The first gap of the optical superlattice 2.5 cos 2x − 3 cos 4x − 1.5 cos 6x − 3 cos 8x

An atom on the infinite line has H = −d²/dx² + V with V = 2.5 cos 2x − 3 cos 4x − 1.5 cos 6x − 3 cos 8x, of period π, in recoil units. Bound the gap between bands 1 and 2.

Bounds are rounded outwards (lower ones down, upper ones up). Percentages, and bounds on the gap for this V, come from the printed numbers.

V is even, so by Floquet theory gap n lies between the levels aₙ and bₙ that grow out of cos nx and sin nx. Here they are a₁ and b₁, of antiperiod π. Subdividing the period proves V ≥ v = −7.01, against −10 from the amplitudes alone.

a₁ is the lowest level among cos x, cos 3x, cos 5x, …, where
V cos x = 1.25 cos x − 0.25 cos 3x − 2.25 cos 5x − 2.25 cos 7x − 1.5 cos 9x
V cos 3x = −0.25 cos x − 0.75 cos 3x − 0.25 cos 5x − 1.5 cos 7x − 0.75 cos 9x − 1.5 cos 11x
V cos 5x = −2.25 cos x − 0.25 cos 3x + 1.25 cos 7x − 1.5 cos 9x − 0.75 cos 11x − 1.5 cos 13x
Twice the mean of f(H − E)g, for f and g up to cos 5x, is the matrix

  [2.25 − E, −0.25, −2.25]
  [−0.25, 8.25 − E, −0.25]
  [−2.25, −0.25, 25 − E]

At E = 2.02 its pivots in Gaussian elimination (exact in sign) are 0.230, 5.96 and −0.250. As one is negative, min–max gives a₁ < 2.02. On the omitted waves H − E ≥ q² + v − E, where q ≥ 7 is the wave number. So the Schur complement is at least the matrix minus Σ uuᵀ/(q² + v − E), with u each wave's column of couplings. For the lower bound take E = 1.85:

omitted | u | denominator
cos 7x | (−2.25, −1.5, 1.25) | 49 − 7.01 − 1.85 = 40.14
cos 9x | (−1.5, −0.75, −1.5) | 81 − 7.01 − 1.85 = 72.14
cos 11x | (0, −1.5, −0.75) | 121 − 7.01 − 1.85 = 112.14
cos 13x | (0, 0, −1.5) | 169 − 7.01 − 1.85 = 160.14

The entries that change are
(1, 1): 0.4 − 5.0625/40.14 − 2.25/72.14 ≈ 0.24269
(1, 2): −0.25 − 3.375/40.14 − 1.125/72.14 ≈ −0.34968
(1, 3): −2.25 + 2.8125/40.14 − 2.25/72.14 ≈ −2.21112
(2, 2): 6.4 − 2.25/40.14 − 0.5625/72.14 − 2.25/112.14 ≈ 6.31608
(2, 3): −0.25 + 1.875/40.14 − 1.125/72.14 − 1.125/112.14 ≈ −0.22892
(3, 3): 23.15 − 1.5625/40.14 − 2.25/72.14 − 0.5625/112.14 − 2.25/160.14 ≈ 23.06082

The pivots become 0.243, 5.81 and 0.909. As none is negative, a₁ ≥ 1.85.

b₁ is the lowest level among sin x, sin 3x, sin 5x, …, where
V sin x = −1.25 sin x + 2.75 sin 3x − 0.75 sin 5x + 0.75 sin 7x − 1.5 sin 9x
V sin 3x = 2.75 sin x + 0.75 sin 3x + 2.75 sin 5x − 1.5 sin 7x − 0.75 sin 9x − 1.5 sin 11x
V sin 5x = −0.75 sin x + 2.75 sin 3x + 1.25 sin 7x − 1.5 sin 9x − 0.75 sin 11x − 1.5 sin 13x
Up to sin 5x the matrix is

  [−0.25 − E, 2.75, −0.75]
  [2.75, 9.75 − E, 2.75]
  [−0.75, 2.75, 25 − E]

At E = −1.03 its pivots are 0.780, 1.08 and −1.52. As one is negative, b₁ < −1.03. For the lower bound take E = −1.1:

omitted | u | denominator
sin 7x | (0.75, −1.5, 1.25) | 49 − 7.01 + 1.1 = 43.09
sin 9x | (−1.5, −0.75, −1.5) | 81 − 7.01 + 1.1 = 75.09
sin 11x | (0, −1.5, −0.75) | 121 − 7.01 + 1.1 = 115.09
sin 13x | (0, 0, −1.5) | 169 − 7.01 + 1.1 = 163.09

The entries that change are
(1, 1): 0.85 − 0.5625/43.09 − 2.25/75.09 ≈ 0.80698
(1, 2): 2.75 + 1.125/43.09 − 1.125/75.09 ≈ 2.76113
(1, 3): −0.75 − 0.9375/43.09 − 2.25/75.09 ≈ −0.80172
(2, 2): 10.85 − 2.25/43.09 − 0.5625/75.09 − 2.25/115.09 ≈ 10.77074
(2, 3): 2.75 + 1.875/43.09 − 1.125/75.09 − 1.125/115.09 ≈ 2.76876
(3, 3): 26.1 − 1.5625/43.09 − 2.25/75.09 − 0.5625/115.09 − 2.25/163.09 ≈ 26.01509

The pivots become 0.807, 1.32 and 2.26. As none is negative, b₁ ≥ −1.1.

So 2.88 ≤ a₁ − b₁ ≤ 3.12. With other numbers of waves in each sector:

waves | b₁ | a₁ | uncertainty/gap | time
1 | [−2.2, −0.2] | [1.61, 2.26] | 89% | 2 ms
2 | [−1.12, −0.95] | [1.75, 2.24] | 22% | 2 ms
3 | [−1.092, −1.034] | [1.85, 2.02] | 7.7% | 1 ms
4 | [−1.089, −1.062] | [1.878, 1.916] | 2.2% | 3 ms
5 | [−1.0866, −1.0850] | [1.88212, 1.88280] | 0.077% | 2 ms
6 | [−1.086475, −1.086411] | [1.88215, 1.88247] | 0.013% | 2 ms
7 | [−1.0864725, −1.0864664] | [1.882164, 1.882203] | 0.0015% | 3 ms
8 | [−1.0864724, −1.0864702] | [1.8821659, 1.8821700] | 0.00021% | 7 ms

The gap therefore lies in [2.9686361, 2.9686424].

A band's Wannier function is centred on x = 0 if its two edges have the same parity, and on π/2 otherwise (Kohn, Zak). Certified with up to 24 waves, and rounded outwards:

band | bottom | top | centre
1 | a₀ ≥ −1.27 | b₁ ≤ −1.08 | π/2
2 | a₁ ≥ 1.88 | a₂ ≤ 3.04 | 0
3 | b₂ ≥ 5.15 | a₃ ≤ 8.19 | π/2

Changing one amplitude:

amplitude of cos 8x | a₁ − b₁
3 | [3.06, 3.07]
0 | [3.01, 3.02]
−1.5 | [2.99, 3.00]
−3 | [2.96, 2.97]
−6 | [2.91, 2.92]
−9 | [2.87, 2.88]